A quantum Hall bilayer at total filling 2/5 of the n = 1 Landau level, with softened Coulomb repulsion

Spin-polarized electrons, half in each of two infinite planes, are confined to the n = 1 Landau level, at total filling ν = 2/5, with no tunnelling. Lengths are in magnetic lengths ℓ, and energies in e²/ℓ. The Coulomb law is softened over a length 1.5. The pair potential is v(r) = 1/√(r² + 2.25), with transform v̂(k) = 2π exp(−1.5k)/k. The level's form factor is F = 1 − (1/2)x, with x = k². Between the layers it is v_o = v(√(r² + d²)), for separations d = 0.4, 1.5 and 4. We bound ε, the least interaction energy per particle less the uniform mean field, in this projected model.

Bounds are rounded outwards: lower ones and their terms down, and upper ones (the trial states' energies) up. Gaps and percentages come from the printed numbers.

A particle has on average aₘ ≥ 0 partners of relative angular momentum m in its own layer, and bₘ ≥ 0 in the other. The guiding centres Rⱼ have three nonnegative structure factors s = ⟨|Σⱼσⱼ exp(ik·Rⱼ)|²⟩/N, averaged over angles. In s₊, σ = 1 and the mean density's peak is removed; in s₋, σ = ±1 by layer; and in sₓ, σ flips the layer. With [f] = ∫s f exp(−x/2) dx, x = k² and Laguerre's Lₘ(x),

aₘ = 2/5 − 2(−1)ᵐ + ([Lₘ]₊ + [Lₘ]₋)/2, bₘ = 2/5 + ([Lₘ]₊ − [Lₘ]₋)/2, [Lₘ]ₓ = (−1)ᵐ(2 − bₘ).

The last relation holds because swapping a pair's labels is, by the statistics, swapping its positions. Likewise aₘ = 0 for even m. With U_± = F²(v̂ ± v̂_o)/(8π), ε = ε₀ + ([U₊]₊ + [U₋]₋)/2, where ε₀ = −½∫(U₊ + U₋) exp(−x/2) dx = −0.20062, rounded down. Since s ≥ 0, any W ≤ U has [W] ≤ [U], and any Y ≥ 0 has [Y] ≥ 0. A certificate is a W whose moment the constraints bound from below. Interval arithmetic proves each inequality for all x > 0.

d = 0.4.
W₊ = 0.00362L₀ + 0.00084L₁ + 0.002545L₂ + 0.001355L₃ + 0.000375L₄ + 0.000055L₅ = 0.00879 − 0.01177x + 0.00941x²/2 − 0.003405x³/6 + 0.00065x⁴/24 − 0.000055x⁵/120 ≤ U₊
W₋ = 0.00139L₀ + 0.00084L₁ + 0.000655L₂ + 0.000385L₃ + 0.000165L₄ + 0.000055L₅ = 0.00349 − 0.00424x + 0.00335x²/2 − 0.001595x³/6 + 0.00044x⁴/24 − 0.000055x⁵/120 ≤ U₋
Y = 0.00001L₀ ≥ 0

x | 0.5 | 1.2 | 2.1 | 2.3 | 5 | 8.6 | 9.7 | 13.7
U₊ | 0.1352 | 0.0137 | 0.0001 | 0.0007 | 0.0166 | 0.0212 | 0.0206 | 0.0164
W₊ | 0.0040 | 0.0005 | 0.0001 | 0.0004 | 0.0121 | 0.0212 | 0.0198 | 0.0043
U₋ | 0.0025 | 0.0004 | 4×10⁻⁶ | 0.00003 | 0.0010 | 0.0016 | 0.0017 | 0.0016
W₋ | 0.0018 | 0.0004 | −0.0002 | −0.0002 | 0.0010 | 0.0005 | 0.0003 | 0.0009
Y | 0.00001 | 0.00001 | 0.00001 | 0.00001 | 0.00001 | 0.00001 | 0.00001 | 0.00001

So [W₊]₊ + [W₋]₋ − [Y]ₓ = 0.01042 − 0.01758ν + 0.00224b₀ + 0.00168a₁ + 0.00189b₂ + 0.00174a₃ + 0.00097b₃ + 0.00021b₄ + 0.00011a₅, and ε ≥ −0.20062 + 0.00169 = −0.19893.

d = 1.5.
W₊ = 0.01169L₀ + 0.006325L₁ + 0.005185L₂ + 0.00285L₃ + 0.001115L₄ + 0.00033L₅ = 0.027495 − 0.031355x + 0.023725x²/2 − 0.01061x³/6 + 0.002765x⁴/24 − 0.00033x⁵/120 ≤ U₊
W₋ = 0.01046L₀ + 0.006325L₁ + 0.004735L₂ + 0.0027L₃ + 0.001115L₄ + 0.00033L₅ = 0.025665 − 0.030005x + 0.022825x²/2 − 0.01046x³/6 + 0.002765x⁴/24 − 0.00033x⁵/120 ≤ U₋
Y = 0.00001L₀ ≥ 0

x | 0.5 | 1 | 1.4 | 1.8 | 2.1 | 4 | 5.5 | 6.5
U₊ | 0.1132 | 0.0214 | 0.0048 | 0.0004 | 0.0001 | 0.0080 | 0.0119 | 0.0131
W₊ | 0.0146 | 0.0063 | 0.0024 | 0.0003 | −0.0003 | 0.0054 | 0.0113 | 0.0130
U₋ | 0.0245 | 0.0065 | 0.0017 | 0.0001 | 0.00003 | 0.0044 | 0.0074 | 0.0086
W₋ | 0.0133 | 0.0054 | 0.0017 | −0.0004 | −0.0010 | 0.0033 | 0.0074 | 0.0078
Y | 0.00001 | 0.00001 | 0.00001 | 0.00001 | 0.00001 | 0.00001 | 0.00001 | 0.00001

So [W₊]₊ + [W₋]₋ − [Y]ₓ = 0.03086 − 0.05499ν + 0.00124b₀ + 0.01265a₁ + 0.00045b₂ + 0.00555a₃ + 0.00015b₃ + 0.00066a₅, and ε ≥ −0.20062 + 0.00443 = −0.19619.

d = 4.
W₊ = 0.01603L₀ + 0.00965L₁ + 0.006935L₂ + 0.003895L₃ + 0.00161L₄ + 0.000515L₅ = 0.038635 − 0.04422x + 0.03343x²/2 − 0.015485x³/6 + 0.004185x⁴/24 − 0.000515x⁵/120 ≤ U₊
W₋ = 0.01594L₀ + 0.00966L₁ + 0.006945L₂ + 0.003905L₃ + 0.00162L₄ + 0.000515L₅ = 0.038585 − 0.04432x + 0.03353x²/2 − 0.015535x³/6 + 0.004195x⁴/24 − 0.000515x⁵/120 ≤ U₋
Y = 0.00002L₀ − 0.00001L₁ + 0.00001L₂ − 0.00001L₃ + 0.00001L₄ − 0.00001L₅ = 0.00001 + 0.00003x − 0.00006x²/2 + 0.00007x³/6 − 0.00004x⁴/24 + 0.00001x⁵/120 ≥ 0

x | 0.5 | 1 | 1.5 | 1.6 | 2.4 | 4 | 5.7 | 9.7
U₊ | 0.07855 | 0.01482 | 0.00210 | 0.00122 | 0.00064 | 0.00625 | 0.00999 | 0.01113
W₊ | 0.02039 | 0.00872 | 0.00205 | 0.00120 | −0.00145 | 0.00427 | 0.00995 | 0.00215
U₋ | 0.05916 | 0.01307 | 0.00196 | 0.00115 | 0.00062 | 0.00620 | 0.00996 | 0.01113
W₋ | 0.02030 | 0.00861 | 0.00194 | 0.00109 | −0.00155 | 0.00419 | 0.00985 | 0.00192
Y | 0.00002 | 0.00002 | 0.00002 | 0.00002 | 0.00002 | 0.00006 | 0.00011 | 0.00053

So [W₊]₊ + [W₋]₋ − [Y]ₓ = 0.04174 − 0.07727ν + 0.00011b₀ + 0.01931a₁ + 0.0078a₃ + 0.00103a₅ + 0.00001b₅, and ε ≥ −0.20062 + 0.00541 = −0.19521.

Upper bounds come from Hartree–Fock states. In a coherent one every electron is in the layers' even superposition, and in a staggered one each layer has its own shifted copy of the pattern.

State | d = 0.4 | d = 1.5 | d = 4
coherent uniform occupation | −0.0795 | −0.0733 | −0.0606
coherent stripes | −0.1778 (period 5.3) | −0.1655 (period 5.4) | −0.1381 (period 5.4)
coherent triangular Wigner crystal | −0.1831 | −0.1705 | −0.1421
coherent triangular crystal of 2-particle bubbles | −0.1840 | −0.1712 | −0.1426
coherent triangular crystal of 3-particle bubbles | −0.1778 | −0.1662 | −0.1392
staggered stripes | −0.1770 (period 10.3) | −0.1654 (period 7.2) | −0.1622 (period 6)
staggered triangular Wigner crystal | −0.1833 | −0.1831 | −0.1828
staggered square Wigner crystal | −0.1840 | −0.1829 | −0.1817
staggered square crystal of 2-particle bubbles | −0.1829 | −0.1739 | −0.1608

Optimized lower bounds follow, first from the pair constraints up to a given m, and last with one group of them left out.

Constraints | d = 0.4 | d = 1.5 | d = 4 | Time
s ≥ 0 alone | −0.2007 | −0.2007 | −0.2007 | –
m ≤ 1 | −0.2007 | −0.2007 | −0.2007 | 0.06 s
m ≤ 3 | −0.1993 | −0.1981 | −0.1978 | 0.1 s
m ≤ 5 | −0.1989 | −0.1962 | −0.1951 | 0.2 s
m ≤ 7 | −0.1989 | −0.1959 | −0.1945 | 0.2 s
m ≤ 11 | −0.1989 | −0.1958 | −0.1944 | 0.3 s
m ≤ 15 | −0.1988 | −0.1958 | −0.1943 | 0.6 s
m ≤ 19 | −0.1988 | −0.1957 | −0.1942 | 0.8 s
m ≤ 19 without the statistics' zeros | −0.1988 | −0.1958 | −0.1943 | –
m ≤ 18 without aₘ ≥ 0 | −0.1999 | −0.1995 | −0.1994 | –
m ≤ 19 without bₘ ≥ 0 | −0.2001 | −0.1964 | −0.1943 | –
m ≤ 19 without sₓ ≥ 0 | −0.1988 | −0.1957 | −0.1942 | –

With gaps relative to the best trial energy:
At d = 0.4, −0.1988 ≤ ε ≤ −0.1840 (8.0%).
At d = 1.5, −0.1957 ≤ ε ≤ −0.1831 (6.9%).
At d = 4, −0.1942 ≤ ε ≤ −0.1828 (6.2%).

The first amplitudes at the relaxations' optima are uncertified, and 0 means under 0.0005.

m | 0 | 1 | 2 | 3 | 4 | 5 | 6 | 7
pseudopotential Vₘ in a layer | 0.369 | 0.320 | 0.286 | 0.256 | 0.231 | 0.212 | 0.196 | 0.183
d = 0.4, Vₘ across | 0.364 | 0.316 | 0.283 | 0.254 | 0.230 | 0.211 | 0.195 | 0.182
d = 0.4, aₘ | 0 | 0 | 0 | 0 | 0 | 0 | 0 | 3.56
d = 0.4, bₘ | 0 | 0.79 | 0 | 0 | 0 | 3.59 | 0.35 | 0
d = 1.5, Vₘ across | 0.313 | 0.280 | 0.254 | 0.232 | 0.214 | 0.198 | 0.185 | 0.174
d = 1.5, aₘ | 0 | 0 | 0 | 0 | 0 | 0 | 0 | 1.56
d = 1.5, bₘ | 0 | 0.91 | 0 | 0 | 0 | 3.51 | 0.003 | 0
d = 4, Vₘ across | 0.200 | 0.188 | 0.178 | 0.170 | 0.162 | 0.155 | 0.148 | 0.143
d = 4, aₘ | 0 | 0 | 0 | 0 | 0 | 0 | 0 | 0.83
d = 4, bₘ | 0 | 0 | 1.13 | 1.89 | 0 | 0 | 0 | 0